Boundary terms in a cluster bound for the extended Hubbard model on the chain at n = 1/2

Spin-½ electrons move on an infinite one-dimensional lattice. The bonds are j–(j+1). Each site has two bonds.

  H = Σ_bonds [−t T_ij + V n_i n_j] + Σ_sites U d_i,

with T_ij = Σ_σ (c†_iσ c_jσ + h.c.), n_i = n_i↑ + n_i↓ and d_i = n_i↑ n_i↓. Here t = 1, V = 1 and U = 2. There are n = 1/2 electrons per site, and e is the ground-state energy per site.

Take 4 consecutive sites, numbered 1 to 4. Which equalities between the means of equivalent operators raise its lower bound on e most, starting from equal weights?

Bounds are rounded outwards (lower ones down, upper ones up). Gaps and percentages come from the printed numbers.

Averaging a ground state over the lattice's symmetries keeps its energy and gives equivalent terms equal means. So if a cluster operator h has the same total coefficient, for each type of term, as one cell of H − μ Σ n_i, then e − 0.5μ = ⟨h⟩, which is at least the lowest level λ of h over all sectors of particle number and Sᶻ. Each bound has its own best μ, and a cluster's means refer to a mixture of the lowest states of h with the right density. The cluster has the bonds 12 23 34. Equal weights give
  h = −(1/3)(T_12 + T_23 + T_34) + 0.5(d_1 + d_2 + d_3 + d_4) + (1/3)(n_1 n_2 + n_2 n_3 + n_3 n_4) − μ[0.25(n_1 + n_2 + n_3 + n_4)],
and e ≥ −0.8274 at μ ≈ 0.00. The largest sector has 36 states. Some of the means that should agree are (uncertified)
  d_1 0.009, d_2 0.066;
  T_12 0.965, T_23 1.131;
  n_1 n_2 0.072, n_2 n_3 0.210;
  n_1 0.399, n_2 0.601.

Upper bounds come from trial states. Uncorrelated sites, filled at random so as to minimize just the on-site terms, have energy 0.25. A Hartree–Fock state in a quadrupled cell (local spins up to 0.14, hardly any net spin) gives e ≤ −0.6328. Matrix-product states of bond dimension 16, 40 and 100 give e ≤ −0.6632, −0.6662 and −0.6667. A gap is the distance from a lower bound to −0.6667, relative to the energy 0.25 + 0.6667 = 0.9167 gained over the uncorrelated sites.

If operators F and G are equivalent in the lattice, a multiple of F − G may be added to h, and the best one forces ⟨F⟩ = ⟨G⟩. Below, operators are averaged over the permutations generated by (1 4)(2 3). We write X_ij = Σ_σ (c†_iσ c_jσ + h.c.) n_i,−σ, Y_ij = Σ_σ (c†_iσ c_jσ + h.c.)(n_i,−σ − n_j,−σ)² and R_kij = c†_k↑ c†_k↓ (c_i↓ c_j↑ + c_j↓ c_i↑) + h.c. For the five types of operator whose means disagree most, among simple ones on up to three orbitals, imposing just the most violated relation gives
  Y_23 − Y_12, with mean 0.400: e ≥ −0.7843;
  X_23 − X_12, with mean 0.262: e ≥ −0.7821;
  n_2 − n_1, with mean 0.202: e ≥ −0.8116;
  X_24 − X_13, with mean 0.199: e ≥ −0.7952;
  T_23 − T_12, with mean 0.166: e ≥ −0.8216.
Each step below makes such trials and keeps the best, reoptimizing all coefficients.
step | F | G | ⟨F⟩, ⟨G⟩ before | both after | lower bound | its rise as a share of the starting gap
1 | X_23 | X_12 | 0.334, 0.072 | 0.171 | −0.7821 | 28%
2 | T_12 | T_23 | 0.974, 0.924 | 0.970 | −0.7809 | 0.7%
3 | R_234 | R_123 | 0.186, 0.180 | 0.184 | −0.7808 | 0.1%

Steps 1 and 3 bring in operators that h did not contain. Rounded to three decimals, the final certificate, at μ = −0.145, adds to h
  0.372(X_23 − X_12) + 0.057(T_12 − T_23) + 0.018(R_234 − R_123).
With 0, 1, 2, … electrons the lowest levels are about 0.00, −0.52, −0.708, −0.684, −0.57, 0.53, 2.07, 4.15, 6.29. The proved minimum gives e ≥ −0.7083 − 0.145 × 0.5 = −0.7808.

Optimizing the weights of H's terms imposes 4 relations and gives −0.7808. Whole families, with S_i the spin at i, P_ij = c†_i↑ c†_i↓ c_j↓ c_j↑ + h.c. and S_ij = ½ c†_i σ c_j + h.c. (σ being the Pauli matrices), add next to nothing to that. The trials were of S_i·S_j, P_ij, X_ij, Y_ij, n_i d_j, d_i d_j, n_k T_ij, S_k·S_ij, R_kij, d_k T_ij, n_k S_i·S_j and d_k S_i·S_j, alone and in combination.

The gap 0.1141 of the best bound splits among the terms of H by the difference of their uncertified means:
term | coefficient per site | mean in the bound | in the best trial state | part of the gap
d_i | 2 | 0.0359 | 0.0362 | 0.001
T_ij | −1 | 0.970 | 0.867 | 0.103
n_i n_j | 1 | 0.118 | 0.128 | 0.010

Result: −0.7808 ≤ e ≤ −0.6667, a gap of 12%. The lower bound comes from step 3, as worked above. The best mean-field energy found, −0.6328, is too high by 0.0339 to 0.1480.